Counting the bound states of the well (1 + r)e^(−r)

In the continuum in three dimensions, H = −∇² + V(r) (ħ = 1, mass ½), with V(r) = −60(1 + r)e^(−r). For E = 0, −9 and −20, limit the number N(ℓ) of levels below E with angular momentum ℓ, and the total Σ(2ℓ + 1)N(ℓ).

Limits and their constants are rounded outwards to the digits shown (lower ones down, upper ones up), before being turned into whole counts. The tables' limits and the percentages come from the printed numbers.

In t = ln r, N(ℓ) counts the levels of −d²/dt² − q below −λ², where λ = ℓ + ½ and q = r²(E − V). At E = 0, q = 60r²(1 + r)e^(−r), which peaks at r ≈ 2.7. As q ≤ 108.79 ≤ 10.5², only ℓ ≤ 9 can count (Hardy). Each nodal interval needs its own share of ∫q₊^p dt, where q₊ = max(q, 0) (Bargmann for p = 1, otherwise Glaser–Martin–Grosse–Thirring):
∫q₊ dt = 180, times 1/2, gives N ≤ 90.00/λ
∫q₊² dt = 13500, times 3/16, gives N ≤ 2532/λ³
∫q₊⁴ dt = 28560853125/256 ≈ 1.1157×10⁸, times 945/8192, gives N ≤ 12870000/λ⁷
∫√q₊ dt ≈ 25.650, times 2/π, gives N ≤ 16.33, as V is monotonic (Calogero–Cohn)
Solvable wells in t, with y ∝ r^b, give both limits. Morse's c + A(2y − y²) has ⌈(√A − √(λ² − c))/|b| − ½⌉ levels. Pöschl and Teller's c + Ay/(1 + y)² has ⌈(√(A + b²/4) − 2√(λ² − c))/b − ½⌉ levels. A negative count means none. Interval arithmetic proves:
(a) Aimed at ℓ = 6, y = (r/2.6)^(5/4) allows q ≥ −194.82 + 1200y/(1 + y)², so N ≥ ⌈27.217 − 8√(λ² + 194.82)/5⌉.
(b) Aimed at ℓ = 0, y = (r/3.3)^(5/4) allows q ≥ −4.54 + 98(2y − y²), so N ≥ ⌈7.419 − 4√(λ² + 4.54)/5⌉.
(c) Aimed at ℓ = 6, y = (r/2.6)^(5/2) allows q ≤ 14.32 + 392y/(1 + y)², so N ≤ ⌈7.436 − 4√(λ² − 14.32)/5⌉ for λ² > 14.32.
(d) Aimed at ℓ = 0, y = (r/2.6)² allows q ≤ 440y/(1 + y)², so N ≤ ⌈10.000 − λ⌉.
The table has the three integral limits that depend on λ, which are to be rounded down, and the lettered ones, which are to be rounded up. Then come the range that all the limits prove, Calogero and Cohn's included, and the true N from a validated node count.
ℓ | p=1 | p=2 | p=4 | (a) | (b) | (c) | (d) | proved | N
0 | 180 | 20300 | 1650000000 | 4.87 | 5.66 | none | 9.50 | 6–10 | 8
1 | 60.0 | 751 | 754000 | 4.75 | 5.33 | none | 8.50 | 6–9 | 7
2 | 36.0 | 163 | 21100 | 4.52 | 4.79 | none | 7.50 | 5–8 | 7
3 | 25.8 | 59.1 | 2010 | 4.19 | 4.14 | none | 6.50 | 5–7 | 6
4 | 20.0 | 27.8 | 345 | 3.75 | 3.43 | 5.49 | 5.50 | 4–6 | 5
5 | 16.4 | 15.3 | 84.6 | 3.21 | 2.70 | 4.25 | 4.50 | 4–5 | 4
6 | 13.9 | 9.22 | 26.3 | 2.58 | 1.94 | 3.21 | 3.50 | 3–4 | 3
7 | 12.0 | 6.01 | 9.65 | 1.86 | 1.18 | 2.26 | 2.50 | 2–3 | 3
8 | 10.6 | 4.13 | 4.02 | 1.06 | 0.40 | 1.35 | 1.50 | 2 | 2
9 | 9.48 | 2.96 | 1.85 | 0.20 | −0.37 | 0.47 | 0.50 | 1 | 1
The total, 332, is bracketed by 6 + 18 + 25 + 35 + 36 + 44 + 39 + 30 + 34 + 19 = 286 and 10 + 27 + 40 + 49 + 54 + 55 + 52 + 45 + 34 + 19 = 385. For ℓ ≤ 9, Bargmann alone allows 1761, and all the integrals 859. Numerically, as λ rises from ½, N drops at λ ≈ 1.129, 2.538, 3.866, 5.138, 6.368, 7.563, 8.731 and 9.876. These have Σλ ≈ 45.209 and Σλ³ ≈ 2530.9, which are 50% and 99.96% of their Lieb–Thirring limits, 90.00 and 2532.

At E = −9, q = 60r²(1 + r)e^(−r) − 9r², which peaks at r ≈ 1.9 and vanishes at 3.37. As q ≤ 61.54 ≤ 8.5², only ℓ ≤ 7 can count. The integrals are about 78.410, 3344.1, 8894900 and 14.891, so N ≤ 39.21/λ, 627.1/λ³, 1027000/λ⁷ and 9.48.
(a) Aimed at ℓ = 5, y = r/1.9 allows q ≥ −50.78 + 110(2y − y²), so N ≥ ⌈9.988 − √(λ² + 50.78)⌉.
(b) Aimed at ℓ = 0, y = (r/2.1)^(3/2) allows q ≥ −1.39 + 55(2y − y²), so N ≥ ⌈4.444 − 2√(λ² + 1.39)/3⌉.
(c) Aimed at ℓ = 5, y = (r/1.8)⁴ allows q ≤ 20.44 + 188y/(1 + y)², so N ≤ ⌈2.965 − √(λ² − 20.44)/2⌉ for λ² > 20.44.
(d) Aimed at ℓ = 0, y = (r/1.5)^(5/2) allows q ≤ 0.19 + 304y/(1 + y)², so N ≤ ⌈6.493 − 4√(λ² − 0.19)/5⌉.
ℓ | p=1 | p=2 | p=4 | (a) | (b) | (c) | (d) | proved | N
0 | 78.5 | 5020 | 132000000 | 2.84 | 3.59 | none | 6.30 | 4–7 | 4
1 | 26.2 | 186 | 60200 | 2.70 | 3.17 | none | 5.35 | 4–6 | 4
2 | 15.7 | 40.2 | 1690 | 2.43 | 2.60 | none | 4.53 | 3–5 | 3
3 | 11.3 | 14.7 | 160 | 2.04 | 1.98 | none | 3.72 | 3–4 | 3
4 | 8.72 | 6.89 | 27.5 | 1.56 | 1.34 | none | 2.91 | 2–3 | 2
5 | 7.13 | 3.77 | 6.75 | 0.98 | 0.69 | 1.40 | 2.11 | 1–2 | 2
6 | 6.04 | 2.29 | 2.10 | 0.34 | 0.03 | 0.63 | 1.31 | 1 | 1
7 | 5.23 | 1.49 | 0.77 | −0.36 | −0.62 | −0.02 | 0.51 | 0 | 0
The total, 105, is bracketed by 4 + 12 + 15 + 21 + 18 + 11 + 13 = 94 and 7 + 18 + 25 + 28 + 27 + 22 + 13 = 140.

At E = −20, q = 60r²(1 + r)e^(−r) − 20r², which peaks at r ≈ 1.4 and vanishes at 2.29. As q ≤ 30.46 ≤ 6.5², only ℓ ≤ 5 can count. The integrals are about 35.726, 744.92, 481710 and 9.8105, so N ≤ 17.87/λ, 139.7/λ³, 55570/λ⁷ and 6.25.
(a) Aimed at ℓ = 4, y = (r/1.4)^(5/4) allows q ≥ −17.32 + 47(2y − y²), so N ≥ ⌈4.984 − 4√(λ² + 17.32)/5⌉.
(b) Aimed at ℓ = 0, y = (r/1.4)^(3/2) allows q ≥ −1.81 + 27(2y − y²), so N ≥ ⌈2.964 − 2√(λ² + 1.81)/3⌉.
(c) Aimed at ℓ = 4, y = (r/1.4)⁴ allows q ≤ 11.88 + 76y/(1 + y)², so N ≤ ⌈1.737 − √(λ² − 11.88)/2⌉ for λ² > 11.88.
(d) Aimed at ℓ = 0, y = (r/1.2)^(5/2) allows q ≤ 0.15 + 136y/(1 + y)², so N ≤ ⌈4.192 − 4√(λ² − 0.15)/5⌉.
ℓ | p=1 | p=2 | p=4 | (a) | (b) | (c) | (d) | proved | N
0 | 35.8 | 1120 | 7120000 | 1.63 | 2.007 | none | 3.94 | 3–4 | 3
1 | 11.92 | 41.4 | 3260 | 1.44 | 1.62 | none | 3.04 | 2–4 | 2
2 | 7.15 | 8.95 | 91.1 | 1.10 | 1.07 | none | 2.22 | 2–3 | 2
3 | 5.11 | 3.26 | 8.64 | 0.63 | 0.46 | 1.44 | 1.41 | 1–2 | 1
4 | 3.98 | 1.54 | 1.49 | 0.08 | −0.17 | 0.30 | 0.61 | 1 | 1
5 | 3.25 | 0.84 | 0.37 | −0.54 | −0.82 | −0.40 | −0.19 | 0 | 0
The total, 35, is bracketed by 3 + 6 + 10 + 7 + 9 = 35 and 4 + 12 + 15 + 14 + 9 = 54.